12 repelling beads joined by 22 springs

Classical beads a to l move in three dimensions. Each of the springs ab, af, ai, al, bc, be, bh, cd, ci, ck, de, dg, dj, ef, el, fg, fj, gh, hi, ij, jk, kl has the energy r²/2, and each of the 66 pairs of beads adds −ln r, r being their distance. Springs can cross. Enclose the lowest energy E₀.

Bounds are rounded outwards (lower ones down, upper ones up), the best c down, and energies in other dimensions up. Unless stated otherwise, gaps come from the printed bounds.

For any w > 0, −ln r ≥ m(w) − wr²/2 with m = (1 + ln w)/2, and equality at w = 1/r². Giving each pair a weight w leaves Σ m(w) plus a quadratic form in the positions, with the matrix Ω = L − L(w), where L is the springs' graph Laplacian and L(w) that of the weights. So Ω ⪰ 0 proves E₀ ≥ Σ m(w).

Equal weights. The degrees are 4, 4, 4, 4, 4, 4, 3, 3, 4, 4, 3, 3, and det(λ − L) = λ(λ − 3)²(λ − 4)²(λ − 5)(λ² − 9λ + 12)(λ² − 8λ + 13)². Its lowest nonzero root, 1.6277, must cover the eigenvalue 12w of L(w), so w = 0.1356 (rounded down) and E₀ ≥ −32.94.

Paths. There are 22, 36, 8 pairs at graph distances D = 1, 2, 3. Try w = c/D². By Cauchy–Schwarz a pair's r² is at most D times the sum of r² along a shortest path, so it loads each spring there by c/D, shared equally among such paths. The loads, divided by c, are
al bh ck dg el fg hi jk: 1 + (10/3)/2 + (5/4)/3 = 3.0833
af ai bc be cd de fj ij: 1 + (10/3)/2 + (29/24)/3 = 3.0694
gh kl: 1 + 4/2 = 3
ab ci dj ef: 1 + (8/3)/2 + (13/12)/3 = 2.6944
Loads up to 1 keep Ω ⪰ 0, so c ≈ 0.3243. The unrounded c gives m ≈ −0.0630, −0.7562, −1.1616 and E₀ ≥ −37.91. Testing Ω directly allows c = 0.4418, for −27.70.

Free weights. E is convex in the Gram matrix of the beads, so its minimum in 11 dimensions is easy to find, and its unrounded distances give the best w, here rounded down.
pairs | D | r | w | m | r in 3D
ab ci dj ef | 1 | 1.490 | 0.45 | 0.1007 | 1.06
af ai bc be cd de fj ij | 1 | 1.785 | 0.313 | −0.0808 | 1.98
al bh ck dg el fg hi jk | 1 | 1.790 | 0.311 | −0.0840 | 1.73
gh kl | 1 | 1.729 | 0.334 | −0.0483 | 1.77
ac bf di ej | 2 | 2.204 | 0.205 | −0.2924 | 2.01
ae bi cj df | 2 | 1.719 | 0.338 | −0.0424 | 1.38
ag bk cg dl eh fk hj il | 2 | 3.017 | 0.109 | −0.6082 | 3.16
ah bl ch dk eg fl gj ik | 2 | 2.633 | 0.144 | −0.4690 | 2.75
aj bd ce fi | 2 | 2.250 | 0.197 | −0.3123 | 2.44
ak bg cl dh ek fh gi jl | 2 | 2.536 | 0.155 | −0.4322 | 2.56
ad bj cf ei | 3 | 2.628 | 0.144 | −0.4690 | 2.58
gk gl hk hl | 3 | 4.133 | 0.0585 | −0.9194 | 4.32
Ω has the diagonal 1.321, 1.321, 1.321, 1.321, 1.321, 1.321, 1.111, 1.111, 1.321, 1.321, 1.111, 1.111, and exact elimination finds only the positive pivots 1.32, 1.09, 0.958, 0.908, 0.414, 0.572, 0.349, 0.02, 0.02, 0.02, 0.02. So E₀ ≥ −21.23. Weights of 14 digits (0.01 s) give −21.13, and with the best of 150 descents in 3D,
−21.13 ≤ E₀ ≤ −20.32.

Relative to the spring energy, which the virial theorem fixes at 33, the gap is 38% with equal weights, 53% with paths, 22% with the best c and 2.5% with free weights. The relaxed optimum spans 4 dimensions (numerically), with Σx² = 16.9, 6.56, 6.56, 2.76 along its principal axes. The trial has Σx² = 19.0, 7.49, 7.49. Of the gap, from unrounded values, 7.8% is the quadratic form Ω, and the tangents lose 92.2%, led by the rows of ab (45.9%), ae (21.2%) and af (11.0%). The best energies found in 1D (−3.42) and in 2D (−16.93) obey the same bound.